Six bosons around a charge 10 in a plasma of screening length 1/2

In atomic units and in the continuum, six bosons around a fixed nucleus have H = Σ (pᵢ²/2 − 10y(rᵢ)) + Σ y(rᵢⱼ), with y = e^(−2r)/r and 15 pairs. Bound the lowest energy E.

Final and intermediate bounds are rounded outwards (lower ones down, upper ones up). Gaps come from the printed bounds.

1. Hulthén's potential. The s levels of Hulthén's −10δ/(e^(δr) − 1) are −(10/k − kδ/2)₊²/2, for k = 1, 2, …. The same formula with k > ℓ bounds the others, as lowering the centrifugal 1/r² to δ²/(4 sinh²(δr/2)) keeps it solvable. With δ = 2 that potential lies below −10y, so without repulsion E ≥ −6·9²/2 = −243.
δ = 4 fits better: with x = 2r, y exceeds δ/(e^(δr) − 1) by 2e^(−x)(1/x − 1/sinh x) ≤ 2x·e^(−x)/6 < 2/16. That costs at most 1.25 a particle, and E ≥ −6·(8²/2 + 1.25) = −199.5.

2. Bazley's projection. That potential's ground state is (e^(−8r) − e^(−12r))/r, at −32, and everything else lies at least 31.5 higher. In it
⟨e^(2r)⟩ = (1/14 − 2/18 + 1/22)/(1/16 − 2/20 + 1/24) ≤ 1.386,
⟨r·e^(2r)⟩ = (1/14² − 2/18² + 1/22²)/(1/16 − 2/20 + 1/24) ≤ 0.2389.
As 1/y(r₁₂) ≤ (r₁ + r₂)e^(2(r₁ + r₂)), Cauchy–Schwarz makes y(r₁₂) at least 1/(2·1.386·0.2389) ≥ 1.510 times the projector on two such orbitals. With n particles in the orbital, the extra energy is at least 15·1.510 (n = 6), 10·1.510 + 31.5 (n = 5), 6·1.510 + 2·31.5 (n = 4), 3·1.510 + 3·31.5 (n = 3), 1.510 + 4·31.5 (n = 2), 5·31.5 (n = 1) or 6·31.5 (n = 0). So E ≥ −199.5 + 15·1.510 ≥ −176.9.

3. Trial states. In e^(−10r), ⟨y(r)⟩ = 4·10³/22² ≥ 8.26446. The distance u = r₁₂ has the density (500u² + 10000u³ + 200000u⁴/3)e^(−20u), so ⟨y(r₁₂)⟩ = 10³/(2·22²) + 2·10⁴/22³ + 4·10⁵/22⁴ ≤ 4.6189. Hence E ≤ 6·(10²/2 − 10·8.26446) + 15·4.6189 ≤ −126.5.
In e^(−8.2r), ⟨y(r)⟩ = 4·8.2³/18.4² ≥ 6.51427 and ⟨y(r₁₂)⟩ = 8.2³/(2·18.4²) + 2·8.2⁴/18.4³ + 4·8.2⁵/18.4⁴ ≤ 3.5597. Hence E ≤ 6·(8.2²/2 − 10·6.51427) + 15·3.5597 ≤ −135.7.

Result: −176.9 ≤ E ≤ −135.7. Relative to the trial state's total binding, 135.7, the gaps are 79.1% (δ = 2), 47.0% (δ = 4) and 30.4% (Bazley). With one particle fewer the energy is at least −5·(32 + 1.25) + 10·1.510 ≥ −151.2, which doesn't prove that the last one is bound.

Second case. Six bosons around a fixed nucleus have H = Σ (pᵢ²/2 − 10y(rᵢ)) + Σ y(rᵢⱼ), with y = e^(−3.5r)/r and 15 pairs.

1. Hulthén's potential. With δ = 3.5 that potential lies below −10y, so without repulsion E ≥ −6·8.25²/2 = −3267/16 ≥ −204.2.
δ = 7 fits better: with x = 3.5r, y exceeds δ/(e^(δr) − 1) by 3.5e^(−x)(1/x − 1/sinh x) ≤ 3.5x·e^(−x)/6 < 3.5/16. That costs at most 2.19 a particle, and E ≥ −6·(6.5²/2 + 2.19) ≥ −139.9.

2. Bazley's projection. That potential's ground state is (e^(−6.5r) − e^(−13.5r))/r, at −21.125, and everything else lies at least 21.125 higher. In it
⟨e^(3.5r)⟩ = (1/9.5 − 2/16.5 + 1/23.5)/(1/13 − 2/20 + 1/27) ≤ 1.906,
⟨r·e^(3.5r)⟩ = (1/9.5² − 2/16.5² + 1/23.5²)/(1/13 − 2/20 + 1/27) ≤ 0.3972.
As 1/y(r₁₂) ≤ (r₁ + r₂)e^(3.5(r₁ + r₂)), Cauchy–Schwarz makes y(r₁₂) at least 1/(2·1.906·0.3972) ≥ 0.6604 times the projector on two such orbitals. With n particles in the orbital, the extra energy is at least 15·0.6604 (n = 6), 10·0.6604 + 21.125 (n = 5), 6·0.6604 + 2·21.125 (n = 4), 3·0.6604 + 3·21.125 (n = 3), 0.6604 + 4·21.125 (n = 2), 5·21.125 (n = 1) or 6·21.125 (n = 0). So E ≥ −139.9 + 15·0.6604 ≥ −130.0.

3. Trial states. In e^(−10r), ⟨y(r)⟩ = 4·10³/23.5² ≥ 7.24309. The distance u = r₁₂ has the density (500u² + 10000u³ + 200000u⁴/3)e^(−20u), so ⟨y(r₁₂)⟩ = 10³/(2·23.5²) + 2·10⁴/23.5³ + 4·10⁵/23.5⁴ ≤ 3.7581. Hence E ≤ 6·(10²/2 − 10·7.24309) + 15·3.7581 ≤ −78.2.
In e^(−7.8r), ⟨y(r)⟩ = 4·7.8³/19.1² ≥ 5.20327 and ⟨y(r₁₂)⟩ = 7.8³/(2·19.1²) + 2·7.8⁴/19.1³ + 4·7.8⁵/19.1⁴ ≤ 2.5807. Hence E ≤ 6·(7.8²/2 − 10·5.20327) + 15·2.5807 ≤ −90.9.

Result: −130.0 ≤ E ≤ −90.9. Relative to the trial state's total binding, 90.9, the gaps are 125% (δ = 3.5), 53.9% (δ = 7) and 43.0% (Bazley). With one particle fewer the energy is at least −5·(21.125 + 2.19) + 10·0.6604 ≥ −110.0, which doesn't prove that the last one is bound.

Third case. Six bosons around a fixed nucleus have H = Σ (pᵢ²/2 − 10y(rᵢ)) + Σ y(rᵢⱼ), with y = e^(−5r)/r and 15 pairs.

1. Hulthén's potential. With δ = 5 that potential lies below −10y, so without repulsion E ≥ −6·7.5²/2 = −675/4 ≥ −168.8.
δ = 10 fits better: with x = 5r, y exceeds δ/(e^(δr) − 1) by 5e^(−x)(1/x − 1/sinh x) ≤ 5x·e^(−x)/6 < 5/16. That costs at most 3.13 a particle, and E ≥ −6·(5²/2 + 3.13) ≥ −93.8.

2. Bazley's projection. That potential's ground state is (e^(−5r) − e^(−15r))/r, at −12.5, and everything else lies at least 12.5 higher. In it
⟨e^(5r)⟩ = (1/5 − 2/15 + 1/25)/(1/10 − 2/20 + 1/30) = 3.2,
⟨r·e^(5r)⟩ = (1/5² − 2/15² + 1/25²)/(1/10 − 2/20 + 1/30) ≤ 0.9814.
As 1/y(r₁₂) ≤ (r₁ + r₂)e^(5(r₁ + r₂)), Cauchy–Schwarz makes y(r₁₂) at least 1/(2·3.2·0.9814) ≥ 0.1592 times the projector on two such orbitals. With n particles in the orbital, the extra energy is at least 15·0.1592 (n = 6), 10·0.1592 + 12.5 (n = 5), 6·0.1592 + 2·12.5 (n = 4), 3·0.1592 + 3·12.5 (n = 3), 0.1592 + 4·12.5 (n = 2), 5·12.5 (n = 1) or 6·12.5 (n = 0). So E ≥ −93.8 + 15·0.1592 ≥ −91.5.

3. Trial states. In e^(−10r), ⟨y(r)⟩ = 4·10³/25² = 6.4. The distance u = r₁₂ has the density (500u² + 10000u³ + 200000u⁴/3)e^(−20u), so ⟨y(r₁₂)⟩ = 10³/(2·25²) + 2·10⁴/25³ + 4·10⁵/25⁴ = 3.104. Hence E ≤ 6·(10²/2 − 10·6.4) + 15·3.104 ≤ −37.4.
In e^(−7.3r), ⟨y(r)⟩ = 4·7.3³/19.6² ≥ 4.05057 and ⟨y(r₁₂)⟩ = 7.3³/(2·19.6²) + 2·7.3⁴/19.6³ + 4·7.3⁵/19.6⁴ ≤ 1.8226. Hence E ≤ 6·(7.3²/2 − 10·4.05057) + 15·1.8226 ≤ −55.8.

Result: −91.5 ≤ E ≤ −55.8. Relative to the trial state's total binding, 55.8, the gaps are 203% (δ = 5), 68.1% (δ = 10) and 64.0% (Bazley). With one particle fewer the energy is at least −5·(12.5 + 3.13) + 10·0.1592 ≥ −76.6, which doesn't prove that the last one is bound.